Weighted clusters for the transverse-field Ising antiferromagnet on a modulated face-centred cubic lattice, J = (1, 0.6), h = 3.5

Spins 1/2 with Pauli matrices X, Y, Z sit on an infinite face-centred cubic lattice with a periodic pattern of couplings. Its 3D cell has four sites (A1 to A4), and A2(−1,0,−1) is A2 shifted by (−1,0,−1) cells. Each cell's 24 bonds form two symmetry classes:
class 1, J₁ = 1: A1–A2, A1–A2(−1,0,−1), A1–A3, A1–A3(0,1,−1), A1–A4, A1–A4(−1,1,0), A2–A3, A2–A3(1,1,0), A2–A4, A2–A4(0,1,1), A3–A4, A3–A4(−1,0,1) (making separate nets)
class 2, J₂ = 0.6: A1–A2(−1,0,0), A1–A2(0,0,−1), A1–A3(0,1,0), A1–A3(0,0,−1), A1–A4(−1,0,0), A1–A4(0,1,0), A2–A3(1,0,0), A2–A3(0,1,0), A2–A4(0,1,0), A2–A4(0,0,1), A3–A4(−1,0,0), A3–A4(0,0,1) (making a connected net)
H = Σ J ZᵢZⱼ − h Σ Xᵢ counts each bond once, with h = 3.5. Bound the ground-state energy per site, e.

Bounds are rounded outwards (lower ones down, upper ones up). Unless stated otherwise, gaps and percentages come from the printed numbers.

Let z₁, z₂ be the means of ⟨ZZ⟩ over each class and x that of ⟨X⟩ over the sites. Then e = 3z₁ + 1.8 z₂ − 3.5 x. A site's X term anticommutes with its half of its bonds, of norm 4.8. Their squares add, so e ≥ −√(3.5² + 4.8²) ≥ −5.9406.

Any state bounds e from above. These repeat a unit along the given cell vectors, perhaps with commuting or disjoint gates on top, so that interval arithmetic can evaluate them on the infinite lattice.
optimized unit | repeated by | e ≤
four unentangled spins | (1,0,0) (0,1,0) (0,0,1) | −3.5 + 10⁻⁶
four spins with 24 commuting gates exp(−iθSᶻSᶻ), one a bond, in local axes | (1,0,0) (0,1,0) (0,0,1) | −3.6992
one 16-site cluster | (1,1,1) (1,1,−1) (1,−1,1) | −3.6170
one 16-site cluster joined by four 4-site gates | (1,1,−2) (1,0,1) (0,1,1) | −3.6844

For Anderson's cluster bound, spread one cell's total couplings, 12 for z₁, 7.2 for z₂ and −14 for x, over the matching terms in a cluster, to make an operator W. Averaged over its symmetry copies, ⟨W⟩ = 4e in the ground state, so e ≥ λ/4 for its lowest eigenvalue λ. The weights can be tuned, and other terms added with weights that cancel over equivalent places, since neither changes that average. These are six of 50 clusters tried with tuned weights, each the best trade-off of bound and simplicity in its size range, except III, picked as a weaker contrast:
I, a tetrahedron with one of its 24 neighbours: A1, A3, A2(−1,0,0), A4(−1,0,0), A2
II, A1 with six of its twelve neighbours: A1, A2(−1,0,−1), A3(0,0,−1), A4(−1,0,0), A3, A4, A2
III, a class-1 tetrahedron with three of its 24 neighbours and one further site: A1, A2, A3, A4, A1(0,−1,0), A3(0,0,−1), A4(−1,0,0), A2(−1,−1,−1)
IV, A1 with eight of its twelve neighbours: A1, A2(−1,0,−1), A3(0,0,−1), A4(−1,0,0), A3, A4, A2, A2(−1,0,0), A2(0,0,−1)
V, A1 with ten of its twelve neighbours: A1, A2(−1,0,−1), A3(0,0,−1), A4(−1,0,0), A3, A4, A2, A2(−1,0,0), A2(0,0,−1), A3(0,1,−1), A4(−1,1,0)
VI, A1 with its twelve neighbours: A1, A2(−1,0,0), A2(0,0,−1), A3(0,1,0), A3(0,0,−1), A4(−1,0,0), A4(0,1,0), A2, A3, A4, A2(−1,0,−1), A3(0,1,−1), A4(−1,1,0)

The table has certified lower bounds on e, with the number of free weights in brackets. The gap is from a row's best bound to the best trial state's energy, relative to that energy's magnitude, 3.6992.
cluster | sites | bonds by class | equal weights | tuned weights | added pair terms | added three-site terms | gap | seconds
I | 5 | 4+4 | −4.1494 | −4.0786 (6) | −3.9971 (12) | −3.9937 (26) | 8.0% | 0.1
II | 7 | 8+6 | −4.0318 | −3.9301 (11) | −3.8802 (25) | −3.8764 (85) | 4.8% | 0.7
III | 8 | 12+6 | −3.9931 | −3.9505 (2) | −3.9470 (4) | −3.9455 (9) | 6.7% | 0.3
IV | 9 | 10+10 | −4.0160 | −3.8769 (15) | −3.8310 (47) | −3.8269 (226) | 3.5% | 44
V | 11 | 15+12 | −3.9482 | −3.8327 (20) | −3.7922 (78) | not run | 2.5% | 10
VI | 13 | 18+18 | −3.9318 | −3.8016 (5) | −3.7820 (14) | not run | 2.2% | 9
On VI, tuned weights close 56% of the gap from −3.9318 and added pair terms 8.4%. The 7 sites of II beat the 8 of III by 0.0691.

Number the sites of VI from 1 to 13. Each row's terms share its weight evenly.
for | terms | equal weight | mean in a ground state of that W | tuned weight
z₁ | 1–8, 1–9, 1–10, 1–11, 1–12, 1–13 | 4 | −0.140 | 8.6
z₁ | 2–4, 2–6, 3–5, 3–7, 4–7, 5–6 | 4 | −0.283 | 0.7
z₁ | 8–9, 8–10, 9–10, 11–12, 11–13, 12–13 | 4 | −0.167 | 2.7
z₂ | 1–2, 1–3, 1–4, 1–5, 1–6, 1–7 | 2.4 | −0.055 | 4.8
z₂ | 2–9, 2–13, 3–10, 3–12, 4–8, 4–13, 5–10, 5–11, 6–9, 6–11, 7–8, 7–12 | 4.8 | −0.109 | 2.4
x | 1 | −14/13 | 0.889 | −9.1
x | 2, 3, 4, 5, 6, 7 | −84/13 | 0.895 | −0.9
x | 8, 9, 10, 11, 12, 13 | −84/13 | 0.925 | −4
Equal weights let z₁ be −0.283 on 2–4 but −0.140 on the equivalent 1–8. Tuning gives these two terms the weights 0.12 and 1.4, and both means become −0.128 in a mixture of the tuned W's lowest states. With these rounded weights, interval Cholesky factorization proves W ≥ −15.2069, so e ≥ −3.8018. The table's −3.8016 comes from a separate certificate, with the weights tuned to seven decimals.

That optimum still tells apart operators that the lattice makes equivalent. Added terms equalize the sets (a) and (b) in turn, each the best of up to four tried, using three of the nine further free weights.
set | added terms | mean just before its turn | weight
(a) | Y₁Y₈, Y₁Y₉, Y₁Y₁₀, Y₁Y₁₁, Y₁Y₁₂, Y₁Y₁₃ | 0.118 | −2
(a) | Y₂Y₄, Y₂Y₆, Y₃Y₅, Y₃Y₇, Y₄Y₇, Y₅Y₆ | 0.134 | 0.3
(a) | Y₈Y₉, Y₈Y₁₀, Y₉Y₁₀, Y₁₁Y₁₂, Y₁₁Y₁₃, Y₁₂Y₁₃ | 0.152 | 1.7
(b) | Y₁Y₂, Y₁Y₃, Y₁Y₄, Y₁Y₅, Y₁Y₆, Y₁Y₇ | 0.074 | −1.2
(b) | Y₂Y₉, Y₂Y₁₃, Y₃Y₁₀, Y₃Y₁₂, Y₄Y₁₃, Y₅Y₁₀, Y₄Y₈, Y₇Y₈, Y₆Y₉, Y₅Y₁₁, Y₆Y₁₁, Y₇Y₁₂ | 0.108 | 1.2
The eight earlier weights are now 7.6, 0.8, 3.6, 5, 2.2, −10.1, −0.9, −3. With this rounding, W ≥ −15.1384, so e ≥ −3.7846, a gain of 0.0172. With unrounded weights, the two steps bring 59% and 41% of the gain. The table's −3.7820 comes from a separate certificate, with all 14 free weights tuned to seven decimals.

The best lower bound is the table's entry for VI with added pair terms, whose certificate isn't printed. So −3.7820 ≤ e ≤ −3.6992, which is 0.1992 to 0.2820 below the unentangled state's −3.5. Diagonalizing 16 sites with periods (1,1,1) (1,1,−1) (1,−1,1) gives an uncertified −3.7013.
uncertified mean | optimum of cluster VI | best trial state | difference × coefficient in e
z₁ | −0.1194 | −0.0863 | 0.0993
z₂ | −0.0998 | −0.0421 | 0.1039
x | 0.9269 | 0.9614 | −0.1208
The last column adds up to 0.0824, which differs from cluster VI's gap of 0.0828 owing to rounding.

Retuning cluster V, without added terms, at other values of h gives these bounds, beside its uncertified means:
h | e ≥ | z₁ | z₂ | x
0.5 | −1.6437 | −0.32 | −0.32 | 0.19
1.5 | −2.1243 | −0.22 | −0.21 | 0.72
2.5 | −2.9354 | −0.16 | −0.15 | 0.87
4.5 | −4.7670 | −0.11 | −0.10 | 0.95
5.5 | −5.7217 | −0.09 | −0.08 | 0.96
7.5 | −7.6641 | −0.07 | −0.06 | 0.98
Used as a trial state at another h, the original ground state has energy e + (−x)(h − 3.5), which can't be below that row's bound. Since e ≤ −3.6992, h = 7.5 gives x ≤ (−7.6641 + 3.6992)/(−4) ≤ 0.992 and h = 1.5 gives x ≥ (−2.1243 + 3.6992)/2 ≥ 0.787.